Is there a gap in a qutrit chain with the moves 01 ↔ 10, 11 ↔ 20 and 12 ↔ 21?

Each site of an infinite chain has the states |0⟩, |1⟩, |2⟩, and H = Σhᵢ, where hᵢ acts on 2 consecutive sites as P₁ + P₂ + P₃ + 2P₄, with orthogonal projectors on
P₁: |01⟩ − 2|10⟩
P₂: 2|11⟩ − |20⟩
P₃: |12⟩ − 2|21⟩
P₄: |02⟩
Bound Δ, the infimum of the positive spectrum over all finite defects and domain walls between zero-energy states.

All bounds are rounded outwards (lower ones down, upper ones up). The percentage width comes from the printed bounds, as does the percentage after “at least”, which is rounded down.

The moves conserve the count N(1) + 2N(2). Up to period 3, the repeating patterns on which no term acts are 0 and 2.

Upper bounds. H maps a finite defect in such patterns only to other shapes and positions of it, and any positive level among these is at least Δ (z is the Bloch phase per step, tried at ±1). A search of hundreds of defects for low levels gave these examples:
- …000 222… cannot move. On it H = 2.
- …000 1 000… only hops, in steps of 1. On it 5H = 5 − 2z − 2z⁻¹. At z = 1 this is 1/5.
- …222 000… reaches more than 1000 shapes. Keeping 3, 10, 40, 200, 1000 of them, always adding the narrowest neighbour (widths up to 3, 4, 5, 6, 8), and minimizing ⟨H²⟩/⟨H⟩, which ignores zero modes, gives Δ ≤ 0.169, 0.1268, 0.1249, 0.1247, 0.1247.

On 3 sites, h₁+h₂ splits the strings on which it acts into connected classes:
001 010 100 (and 1 more with this spectrum): [[1,−2,0], [−2,5,−2], [0,−2,4]]/5, eigenvalues 0, 3/5, 7/5
002 (and 1 more with this spectrum): 2
011 020 101 110 200 (and 1 more with this spectrum): [[5,−2,−2,0,0], [−2,11,0,0,0], [−2,0,5,−2,0], [0,0,−2,8,−2], [0,0,0,−2,1]]/5, characteristic polynomial 625x⁵ − 3750x⁴ + 7900x³ − 6850x² + 2139x − 128, eigenvalues 0.0774, 0.504, 1.19, 1.90, …
012 021 102: [[2,−2,−2], [−2,14,0], [−2,0,14]]/5, characteristic polynomial (5x − 14)(5x² − 16x + 4), eigenvalues (8 − 2√11)/5, 14/5, (8 + 2√11)/5
111 120 201 210: [[8,−2,−2,0], [−2,2,0,−2], [−2,0,2,−2], [0,−2,−2,8]]/5, eigenvalues 0, 2/5, 8/5, 2

Lower bounds. Let εₘ be the least nonzero level of m consecutive terms with open ends. Terms more than 1 apart commute, so their products are ≥ 0, and ‖h‖ ≤ 2. Squaring the block and adding its translates, as Knabe did, then gives Δ ≥ (mεₘ − 2)/(m − 1), which no length below makes positive. More flexibly, a semidefinite program makes Σᵢⱼhᵢhⱼ/(m − |i − j|) − γΣhᵢ/m + Y⊗1 − 1⊗Y ≥ 0 on the block, where Y acts on the excited states of m − 1 terms, within each class of strings that they connect. Over all translates Y cancels and only distant products are missing, so H² ≥ γH and Δ ≥ γ.
m | largest matrix | εₘ ≥ | in the class of | unknowns in Y | γ | seconds
2 | 5 | 0.0773 | 011 | 4 | fails (≈ −0.85) | 0.02
3 | 12 | 0.0559 | 0111 | 50 | 0.0331 | 0.08
4 | 30 | 0.0759 | 00111 | 371 | 0.107 | 0.2
5 | 76 | 0.0832 | 000111 | 2625 | 0.1208 | 6
6 | 196 | 0.0854 | 0000111 | – | not run | 0.2

What mattered at m = 4. Each version of that inequality is limited by a worst block state (uncertified), whose products at distance 0, 1, … add up to about the best γ, in units of its energy.
version | % of its energy in the leading parts of h | products by distance | γ
Y = 0 | P₂: 42, P₁: 29, P₃: 29, the rest: <1 | 1.001, −1.254, 0.060, 0.003 | none
no products beyond distance 1 | P₂: 42.0, P₁: 28.6, P₃: 28.6, P₄: 0.8 | 1.008, −1.250 | none
full | P₂: 58, P₁: 21, P₃: 21, the rest: <1 | 1.001, −1.146, 0.244, 0.008 | 0.107

So 0.1208 ≤ Δ ≤ 0.1247, a width of 3.1% of the upper bound. The level ε₆ ≤ 0.0855, with 22, 26, 2, 2, 26, 22% of its energy on successive terms (averaged over its degenerate states), lies at least 29% below Δ: the ends put it inside the bulk gap.